Which solvable potential comes closest to a potential that changes its power?

In the continuum in three dimensions, H = −∇² + V(r) (ħ = 1, mass ½), with V(r) = 30(1 + r²)^(3/4). With n radial nodes, bound the levels (n = 0, ℓ = 0), (n = 0, ℓ = 2), (n = 1, ℓ = 1) and (n = 2, ℓ = 0) by pointwise comparison with solvable potentials. Errors, in brackets, are relative to the kinetic energy.

Bounds are rounded outwards (lower ones down, upper ones up). Errors and the gap come from the printed numbers.

Let U be V plus the centrifugal term. If U − W ≥ c everywhere, min–max puts each level above c plus W's level, and U − W ≤ c puts it below. Each c is proved in interval arithmetic, for rounded parameters. Only some of the forms tried are listed. On each side the last is the best, leaving aside any that barely improves on a simpler one. Errors are measured from the middle of the node count's interval.

For n = 0, ℓ = 0, U = 30(1 + r²)^(3/4), and a validated node count gives 43.8411 < E < 43.8412, with a kinetic energy near 6.76.
- The Coulomb form, W = s(s − 1)/r² − b/r, has the level −b²/(2n + 2s)². With s = 1 and b = 4.28: W = −4.28/r and U − W ≥ 43.948, tightest at r ≈ 0.46. Adding −(4.28/2)² ≈ −4.580 gives E ≥ 39.36 (66%).
- The Pöschl–Teller form, W = α²s(s − 1)/sinh²(αr) − α²b(b + 1) sech²(αr), has the level −α²(b − s − 2n)² if b > s + 2n. With α = 0.37, s = 1 and b = 34: W = −162.911 sech²(0.37r) and U − W ≥ 192.9079, tightest at r ≈ 0.80. Adding −(0.37·33)² ≈ −149.0841 gives E ≥ 43.823 (0.27%).
- From below, the search found no gain from moving s away from 1 in the Coulomb form.
- The oscillator form, W = s(s − 1)/r² + b²r², has the level b(4n + 2s + 1). With s = 1 and b = 4.58: W = 20.9764r² and U − W ≤ 30.233, tightest at r ≈ 0.57. Adding 4.58·3 ≈ 13.740 gives E ≤ 43.98 (2.1%).
- From above, the search found no gain from moving s away from 1 in the oscillator form.
The gap is 2.3%. This is how far the two best curves lie from U:
r | 0.14 | 0.3 | 0.51 | 0.77 | 1
probability inside r | 2% | 15% | 50% | 85% | 97%
Pöschl–Teller, below | 0.007 | 0.015 | 0.017 | 0.0005 | 0.042
oscillator, above | 0.204 | 0.118 | 0.009 | 0.133 | 0.756

For n = 0, ℓ = 2, U = 30(1 + r²)^(3/4) + 6/r², and a validated node count gives 61.6977 < E < 61.6978, with a kinetic energy near 15.3.
- Coulomb, with s = 3 and b = 21.8: W = 6/r² − 21.8/r and U − W ≥ 70.7, tightest at r ≈ 0.82. Adding −(21.8/6)² ≈ −13.201 gives E ≥ 57.4 (28%).
- Pöschl–Teller, with α = 0.31, s = 2.99 and b = 47.7: W = 0.57180461/sinh²(0.31r) − 223.239339 sech²(0.31r) and U − W ≥ 253.7722, tightest at r ≈ 1.1. Adding −(0.31·44.71)² ≈ −192.1024 gives E ≥ 61.669 (0.19%).
- Oscillator, with s = 3 and b = 4.41: W = 6/r² + 19.4481r² and U − W ≤ 31.062, tightest at r ≈ 0.89. Adding 4.41·7 ≈ 30.870 gives E ≤ 61.94 (1.6%).

For n = 1, ℓ = 1, U = 30(1 + r²)^(3/4) + 2/r², and a validated node count gives 70.0814 < E < 70.0815, with a kinetic energy near 19.1.
- Coulomb, with s = 2 and b = 22.1: W = 2/r² − 22.1/r and U − W ≥ 71.06, tightest at r ≈ 0.82. Adding −(22.1/6)² ≈ −13.57 gives E ≥ 57.4 (66%).
- Pöschl–Teller, with α = 0.3, s = 1.99 and b = 50.8: W = 0.177309/sinh²(0.3r) − 236.8296 sech²(0.3r) and U − W ≥ 267.2212, tightest at r ≈ 0.46. Adding −(0.3·46.81)² ≈ −197.2058 gives E ≥ 70.015 (0.35%).
- Oscillator, with s = 2 and b = 4.34: W = 2/r² + 18.8356r² and U − W ≤ 31.62, tightest at r ≈ 1.0. Adding 4.34·9 ≈ 39.060 gives E ≤ 70.68 (3.1%).

For n = 2, ℓ = 0, U = 30(1 + r²)^(3/4), and a validated node count gives 78.404 < E < 78.405, with a kinetic energy near 22.9.
- Pöschl–Teller, with α = 0.3, s = 1 and b = 51.1: W = −239.6079 sech²(0.3r) and U − W ≥ 269.556, tightest at r ≈ 1.4. Adding −(0.3·46.1)² ≈ −191.269 gives E ≥ 78.28 (0.54%).
- Oscillator, with s = 1 and b = 4.28: W = 18.3184r² and U − W ≤ 32.217, tightest at r ≈ 1.1. Adding 4.28·11 ≈ 47.080 gives E ≤ 79.30 (3.9%).

By these comparisons, the step from (n = 0, ℓ = 2) up to (n = 1, ℓ = 1) is between 8.07 and 9.02, which proves their order.